Gap of an XYZ ferromagnet at its factorizing field on the stack of honeycomb layers

Spins ½ sit on the stack of honeycomb layers (each site has 3 in-plane bonds and 2 interlayer bonds). H sums a term h over the bonds: P + (2/3)Q, where P projects on |↑↑⟩ − 2|↓↓⟩ and Q on the singlet. Bound the least nonzero level Δ in the limit of large tori.

All bounds are rounded outwards (lower ones down, upper ones up). The percentage width comes from the printed bounds.

In Pauli matrices, h = 5/12 − (11/30)XX′ + (1/30)YY′ + (1/12)ZZ′ − (3/20)(Z + Z′). The two uniform products of |↑⟩ ± (√2/2)|↓⟩ have zero energy, and overlap by 1/3 per site.

Upper bounds. Call one ground state's spin 0 and the orthogonal spin 1. Then h gives 01 the energy 11/15 and 11 the energy 1/5, with amplitude 1/15 for 01 ↔ 10 and −√2/5 for 01 ↔ 11. Waves of a few flips become orthogonal to both ground states on large tori. One flip spread evenly over all sites costs 5 × 4/5 = 4. The normalized uniform waves of one flip, two on in-plane bonds and two on interlayer bonds have the matrix [[4,−2√3/5,−2√2/5], [−2√3/5,91/15,0], [−2√2/5,0,91/15]], whose lowest level gives Δ ≤ 3.67. The best one-flip Bloch wave found gives Δ ≤ 3.34. Allowing up to 4 moves away from one flip gains nothing in the first 3 digits.

Lower bounds come from H² ≥ γH. In H², products of disjoint bonds are ≥ 0, and adjacent ones obey {h,h′} ≥ −c(h + h′), with c set by the worse parity sector of three spins:
on ↓↑↑, ↑↓↑, ↑↑↓, ↓↓↓: h + h′ = [[8,−5,0,−6], [−5,10,−5,0], [0,−5,8,−6], [−6,0,−6,24]]/15, {h,h′} = [[30,−40,61,−102], [−40,50,−40,60], [61,−40,30,−102], [−102,60,−102,288]]/225, c = 31/120
Also (2/3)h ≤ h² ≤ h. So each bond is left with γ = 2/3 − 8 × 31/120 ≈ −1.4, which proves nothing.

Knabe's argument squares the star of bonds at each site, which counts each adjacent pair once and each h² twice. The star of 5 has gap ≥ 0.672. Then each bond is left with γ = 0.672 + 0.672 − 1, and Δ ≥ 0.344.
The squares of bonds have gap ≥ 1.038 (a root of 75x³ − 525x² + 1096x − 656). Square each instead, correct the count of h², and pay c for the adjacent pairs left over. Then the weakest bonds, the in-plane ones, are left with γ = 2 × 1.038 − 1 − 4 × 31/120, and Δ ≥ 16/375.

A semidefinite program instead splits H² − γH, sharing out its nearby products and each P and Q among clusters so that every cluster's operator is ≥ 0:
clusters added | shapes so far | unknown weights | Δ ≥ | seconds
three connected sites | 3 | 8 | fails (≈ −1.3) | 0.02
a site with its neighbours and all their mutual bonds | 4 | 15 | 0.516 | 0.07
loops of 4 and 6 sites | 6 | 27 | 1.37 | 0.1
all connected sets of 4 | 16 | 90 | 1.37 | 0.2
all connected sets of 5 | 46 | 449 | 1.55 | 1
two loops with a common bond, up to 7 sites | 48 | 477 | 2.25 | 1
Without the products of disjoint bonds, the last row would give 0.516.

So 2.25 ≤ Δ ≤ 3.34, a width of 33% of the upper bound.